Bottom of the lowest band, from local energies, in a rectangular lattice with plane group p2mg

A particle in the infinite continuum has H = −∇² + V, where

V = −0.4 C₁ − 0.2 C₂ + 0.3 C₃
C₁ = cos y
C₂ = cos 2y
C₃ = sin x sin 2y

The coordinates are the phases bᵢ·r of the cell's reciprocal basis, so ∇² = ∂x² + 0.5∂y², with energies in units of ħ²b₁²/2m. Reciprocal vectors G = (h, j) have integer entries, and |G|² = h² + 0.5j². Bound the least energy E₀, which is measured from V's mean.

Bounds are rounded outwards (lower ones down, upper ones up). Percentages come from the printed numbers.

Term by term V ≥ −(0.4×1 + 0.2×1 + 0.3×1) = −0.9, and subdividing the cell proves V ≥ v = −0.724. To improve on E₀ ≥ −0.724, write H = (∇ + ∇S)†·(∇ + ∇S) + ε, with S real and periodic. Here ε = V + ∇²S − |∇S|² is the local energy of exp(−S). The first term is nonnegative and annihilates exp(−S), so min ε ≤ E₀ ≤ max ε (Barta).

Build S from C₁, C₂ and C₃. Each symmetrized wave C below has −∇²C = tC, so its coefficient in ∇Cᵢ·∇Cⱼ is that in CᵢCⱼ times (tᵢ + tⱼ − t)/2.

wave | t | size at most
C₁ | 0.5 | 1
C₂ | 2 | 1
C₃ | 3 | 1
C₄ = sin x sin y | 1.5 | 1
C₅ = cos 2x | 4 | 1
C₆ = cos 3y | 4.5 | 1
C₇ = sin x sin 3y | 5.5 | 1
C₈ = cos 4y | 8 | 1
C₉ = sin x sin 4y | 9 | 1
C₁₀ = cos 2x cos 4y | 12 | 1

C₁² = 1/2 + (1/2) C₂, so |∇C₁|² = 1/4 − (1/4) C₂
C₁C₂ = (1/2) C₁ + (1/2) C₆, so ∇C₁·∇C₂ = (1/2) C₁ − (1/2) C₆
C₁C₃ = (1/2) C₄ + (1/2) C₇, so ∇C₁·∇C₃ = (1/2) C₄ − (1/2) C₇
C₂² = 1/2 + (1/2) C₈, so |∇C₂|² = 1 − C₈
C₂C₃ = (1/2) C₉, so ∇C₂·∇C₃ = −C₉
C₃² = 1/4 − (1/4) C₅ − (1/4) C₈ + (1/4) C₁₀, so |∇C₃|² = 3/4 − (1/4) C₅ + (1/4) C₈ − (3/4) C₁₀

For S = s₁C₁ + s₂C₂ + s₃C₃, ε has mean −0.25 s₁² − s₂² − 0.75 s₃², and its terms include C₁ times −0.4 − 0.5 s₁ − s₁s₂, C₂ times −0.2 − 2 s₂ + 0.25 s₁² and C₃ times 0.3 − 3 s₃.

The coefficients −0.8, −0.1 and 0.1 would make ∇²S cancel V. Tuned for a term-by-term estimate, S = −0.82 C₁ − 0.015 C₂ + 0.1 C₃ gives
ε = −0.175825 − 0.0023 C₁ − 0.0019 C₂ + 0.082 C₄ + 0.0025 C₅ + 0.0123 C₆ − 0.082 C₇ − 0.002275 C₈ − 0.003 C₉ + 0.0075 C₁₀.
The waves add up to at most 0.1958 in size, so E₀ ≥ −0.372.

Tuned for the true minimum, S = −0.74 C₁ − 0.002 C₂ + 0.079 C₃ gives
ε = −0.14158475 − 0.03148 C₁ − 0.0591 C₂ + 0.063 C₃ + 0.05846 C₄ + 0.00156025 C₅ + 0.00148 C₆ − 0.05846 C₇ − 0.00155625 C₈ − 0.000316 C₉ + 0.00468075 C₁₀.
At (π/2, 0), ε ≈ −0.238, and subdivision proves −0.239 ≤ ε ≤ 0.04 everywhere.

Since min ε is concave in S, it can be maximized numerically, and then proved by subdivision. The listed waves join S in order of their terms' sizes in the last ε above. The shortfall is measured from the upper end of −0.17738088 ≤ E₀ ≤ −0.17738087, which Ritz's method and a Schur complement give in 476 fully symmetric functions (the ground state is positive, so it has that symmetry).

waves in S | rounded coefficients of C₁, C₂, C₃ | E₀ ≥ | relative shortfall | time
C₁, C₂ and C₃ | −0.75, −0.001, 0.080 | −0.238 | 34% | 39 ms
+ C₄, C₇ | −0.80, −0.015, 0.090 | −0.191 | 7.7% | 33 ms
+ C₅, C₈, C₁₀ | −0.80, −0.014, 0.091 | −0.1848 | 4.2% | 52 ms
+ C₆, C₉ | −0.82, −0.012, 0.087 | −0.1810 | 2.0% | 57 ms
+ 10 more from the previous row's ε | −0.82, −0.013, 0.088 | −0.17763 | 0.14% | 0.2 s
+ 20 more from the previous row's ε | −0.83, −0.013, 0.088 | −0.1773827 | 0.0010% | 1.6 s

The dual of the first row minimizes the energy over densities subject only to the uncertainty relation ⟨−∇²⟩ ≥ (1/16) ⟨C₁⟩²/⟨1/4 − (1/4) C₂⟩ and those for other mixtures of C₁, C₂ and C₃. These means are uncertified:

mean of | relaxed density | ground state
C₁ | 0.70 | 0.64
C₂ | 0.21 | 0.24
C₃ | −0.26 | −0.05
−∇² | 0.16 | 0.14

Second-order perturbation theory gives −0.4²×(1/2)/0.5 − 0.2²×(1/2)/2 − 0.3²×(1/4)/3 ≈ −0.1775, which is provably too low, by about 0.067% of |E₀|.